Barta bounds for the 3dσ level of OH⁸⁺ at R = 3

An electron in ℝ³ has H = −½Δ − 8/r_A − 1/r_B in atomic units, with A and B fixed 3 apart. With ξ = (r_A+r_B)/3 and η = (r_B−r_A)/3, 3dσ is f(ξ)g(η), where f has no node and g has 2 nodes. We enclose its energy E without any integral.

Bounds are rounded outwards (lower ones down, upper ones up). Gaps come from the printed bounds.

For E = −(2/9)p², 2r_Ar_B(H−E) acts on fg as the sum of
X = −(ξ²−1)∂² − 2ξ∂ + p²(ξ²−1) − 27ξ and Y = −(1−η²)∂² + 2η∂ + p²(1−η²) − 21η.
X's lowest eigenvalue α and Y's third β grow with p and cancel at 3dσ, so α + β ≥ 0 at some p proves E ≥ −(2/9)p². Barta's inequality, applied between the nodes, keeps them within the ranges of Xf/f and Yg/g for trial functions with the right numbers of nodes. These ratios have poles unless Xf and Yg vanish at the nodes.

From below, take p = 4.308, t = (ξ−1)/(ξ+1) in [0,1), and f = (ξ+1)^(2.134) e^(−4.308ξ)h(t). Then Xf/f has the term (8.616×3.134 − 27)ξ ≥ 0.002544, and the rest is −20.5205 − 4.5540t − [t(1−t)²h″ + (1 − 14.964t − 3.268t²)h′]/h. Put h = exp(∫v dt) with v = 0.301. That makes the rest
−20.8215 − 0.1404t + 1.1649t² − 0.0906t³,
whose turning and end values are −20.8215 at t = 0, −20.8258 at 0.06 and −19.8877 at 1. Adding the ξ term's 0.002544, α ≥ −20.824.
Put g = (η−0.596)(η−0.931)exp(∫v dη) with v = ℓ + (η−0.596)(η−0.931)(−0.24 + 0.494η), where ℓ ≈ 3.7440 + 0.2775η has the least degree that makes Yg vanish at 0.596 and 0.931. Then Yg/g = 18.5589 − 21η − 18.5589η² − (1−η²)(13.9564 + 4.6413η − 4.8560η² + 1.7418η³ + 1.8958η⁴ − 0.9824η⁵ + 0.2440η⁶) + 2η(3.6109 + 0.9181η − 0.9943η² + 0.494η³) − (−16.2696 − 18.2922η + 0.1331η² + 2.4687η³ − 1.976η⁴), the last bracket coming from differentiating the factor (η−0.596)(η−0.931). That is
20.8720 − 0.1274η + 1.9566η² − 1.5578η³ − 3.7878η⁴ + 2.7242η⁵ + 1.6517η⁶ − 0.9824η⁷ + 0.2440η⁸,
whose turning and end values are 20.8799 at η = −1, 21.3993 at −0.63, 20.8699 at 0.03, 20.9743 at 0.45, 20.8265 at 0.84 and 20.9932 at 1. So β ≥ 20.826, α + β ≥ 0.002, and E ≥ −(2/9)(4.308)² ≥ −4.125. Here and below, coefficients are shown rounded, but each step and value uses the exact ones.

From above, take p = 4.28, and f = (ξ+1)^(2.1542) e^(−4.28ξ)h(t). Then Xf/f has the term (8.56×3.1542 − 27)ξ ≤ −0.000048, and the rest is −20.5942 − 4.6406t − [t(1−t)²h″ + (1 − 14.8116t − 3.3084t²)h′]/h. Put h = exp(∫v dt) with v = 0.2561. That makes the rest
−20.8503 − 0.9129t + 0.9785t² − 0.0656t³,
whose turning and end values are −20.8503 at t = 0, −21.0704 at 0.49 and −20.8503 at 1. Adding the ξ term's −0.000048, α ≤ −20.850.
Put g = (η−0.5957)(η−0.9308)exp(∫v dη) with v = ℓ + (η−0.5957)(η−0.9308)(−0.1839 + 0.2129η), where ℓ ≈ 3.7747 + 0.2230η has the least degree that makes Yg vanish at 0.5957 and 0.9308. Then Yg/g = 18.3184 − 21η − 18.3184η² − (1−η²)(14.1106 + 3.5497η − 2.7127η² + 0.9310η³ + 0.5237η⁴ − 0.2167η⁵ + 0.0453η⁶) + 2η(3.6727 + 0.6218η − 0.5089η² + 0.2129η³) − (−16.6153 − 17.1653η − 0.6020η² + 1.3856η³ − 0.8516η⁴)
= 20.8230 − 0.0390η + 0.3506η² + 0.2154η³ − 1.9590η⁴ + 1.1477η⁵ + 0.4784η⁶ − 0.2167η⁷ + 0.0453η⁸,
whose turning and end values are 18.6310 at η = −1, 20.8430 at −0.27, 20.8220 at 0.05, 20.8406 at 0.42, 20.7852 at 0.84 and 20.8456 at 1. So β ≤ 20.846, α + β ≤ −0.004, and E ≤ −(2/9)(4.28)² ≤ −4.070.

At p = 4.308, α's floor −20.824 becomes −25.08 without the coefficient 0.301. At p = 4.308, β's floor 20.826 becomes 14.34 with the node 0.596 at 0.546, −15.14 with the node 0.596 at 0.646, −216.08 with the node 0.931 at 0.881, −2319.73 with the node 0.931 at 0.981, 19.40 without the coefficient −0.24 and 17.83 without the coefficient 0.494. Without (ξ+1)^(2.134), Xf/f would fall like −18.384ξ and give no bound.

Tuning p, the nodes and the polynomials in the two exponents, of the listed degrees in t and η, gives these bounds on E. It starts from a fit to the finite-difference results below. The slack is how far the floors lie under α and β at the true p.
degrees | lower | upper | gap/(−E) | slack under α, β | time
0, 2 | −5.47 | −3.98 | 36% | 4, 2 | 50 ms
0, 3 | −4.94 | −4.00 | 23% | 4, 0.4 | 50 ms
1, 4 | −4.118 | −4.072 | 1.1% | 0.004, 0.1 | 70 ms
1, 5 | −4.100 | −4.080 | 0.49% | 0.004, 0.02 | 90 ms
2, 6 | −4.0968 | −4.0935 | 0.081% | 0.0007, 0.007 | 90 ms
3, 8 | −4.0957 | −4.0944 | 0.032% | 4×10⁻⁶, 0.002 | 0.1 s
4, 10 | −4.09519 | −4.09507 | 0.0029% | <10⁻⁶, 0.0003 | 0.2 s

Finite differences, uncertified, give E ≈ −4.09512 and α = −β ≈ −20.87, with g vanishing at η ≈ 0.596 and 0.931.